Three proposed lower bounds for one electron and charges 4 and 3/2 at R = 1.1

In atomic units and in the continuum, h = −∇²/2 − 4/r₁ − 3/(2r₂), with the centres fixed 1.1 apart. E is its lowest level.
Test these claims.
(a) exp(−4r₁ − 3r₂/2) has the local energy −73/8 − 6·cos θ, with θ the angle at the electron. Where r₁ = r₂ = 1.1, θ = 60°, and the electron is mostly closer, so E ≥ −73/8 − 3.
(b) Give the centres 1/2 and 1/2 of the kinetic energy: E ≥ −8/(1/2) − (9/8)/(1/2).
(c) The first atom has at least −8, and by Newton's theorem its cloud feels at most (3/2)/1.1 from the other centre, so E ≥ −8 − (3/2)/1.1.

Final and intermediate bounds are rounded outwards (lower ones down, upper ones up), with their coefficients and those of P rounded in the safe direction. Gaps come from the printed bounds.

1. A bound that holds. Put ξ = (r₁ + r₂)/1.1, η = (r₂ − r₁)/1.1, x = (1 − η)/2 and ψ = (ξ + c)^σ·e^(βη − pξ)P(x), with σ = 6.05/(2p) − 1. Then hψ/ψ + 2p²/1.1² = (GP/P − f)/(2r₁r₂), where y = 1/(ξ + c),
f = σ[2pc + σ + 1 − 2(p(c² − 1) + cσ)y + (σ − 1)(c² − 1)y²] and GP = x(1 − x)(4(p² − β²)P + 4βP′ − P″) + (1 − 2x)((2β − 2.75)P − P′).
By Barta's inequality, P > 0 and GP ≥ P·max f prove that h is at least −2p²/R², with R the distance between the centres. P comes from the power series, and a polynomial is nonnegative on [0, 1] if its coefficients' running sums are.
At p = 2.41, σ = 6.05/4.82 − 1 ≈ 0.25519, and c = 0.95 gives f ≤ 1.489 − 0.003y + 0.019y² ≤ 1.493 for 0 < y ≤ 1/1.95.
With β = 1.8, P = 1 − 0.65x + 0.75x² + 0.4x³ + 0.97x⁴ has GP − 1.493P = 0.007 + 0.01035x + 0.05329x² − 0.03084x³ + 33.79695x⁴ − 23.729732x⁵ − 9.964228x⁶, with running sums 0.007, 0.01735, 0.07064, 0.0398, 33.83675, 10.107018, 0.14279.
So E ≥ −2·2.41²/1.1² ≥ −9.601.

2. A trial state. Take e^(−2.27ξ)Y with Y = 1 + 1.8η + 2η² + 2η³ + η⁴. The volume element is (ξ² − η²)dξ dη. So for charges Z₁ and Z₂ and a decay rate w in ξ, ⟨h⟩ = 2⟨w²(ξ² − 1) + (1 − η²)Y′²/Y² − R(Z₁ + Z₂)ξ − R(Z₁ − Z₂)η⟩/(R²⟨ξ² − η²⟩), with separate averages over ξ and η. The weight e^(−4.54ξ) on ξ > 1 gives ⟨ξ⟩ = 277/227 and ⟨ξ²⟩ = 79229/51529. Also
Y² = 1 + 3.6η + 7.24η² + 11.2η³ + 13.2η⁴ + 11.6η⁵ + 8η⁶ + 4η⁷ + η⁸ and (1 − η²)Y′² = 3.24 + 14.4η + 34.36η² + 48η³ + 30.4η⁴ − 14.4η⁵ − 52η⁶ − 48η⁷ − 16η⁸.
The weight Y² has mean 11509/1575 on |η| < 1, and gives ⟨η⟩ = 8728/11509, ⟨η²⟩ ≈ 0.635918 and ⟨(1 − η²)Y′²/Y²⟩ = 18218/11509. So
⟨h⟩ ≈ 2(2.27²·0.53756 + 1.58294 − 6.05·1.22026 − 2.75·0.758363)/(1.1²(1.53756 − 0.635918)), and ⟨h⟩ ≤ −9.377.

3. The claims.
(a) comes to −12.125. That's true, as E ≥ −9.601, but the argument fails. Barta's bound needs the least local energy anywhere, however unlikely the place. On the axis beyond either centre θ = 0, which gives −121/8.
(b) comes to −18.25, and is sound. The best share for the first is 8/11, which gives −121/8.
(c) comes to −9.364 (rounded down), and is false: the trial state lies at least 0.013 below it. Newton's theorem needs a spherical cloud, and the electron can move towards the other centre.

Result: −9.601 ≤ E ≤ −9.377. Relative to the trial state's total binding, 9.377, the gaps are 2.4% (local energy) and 94.6% (claim (b)).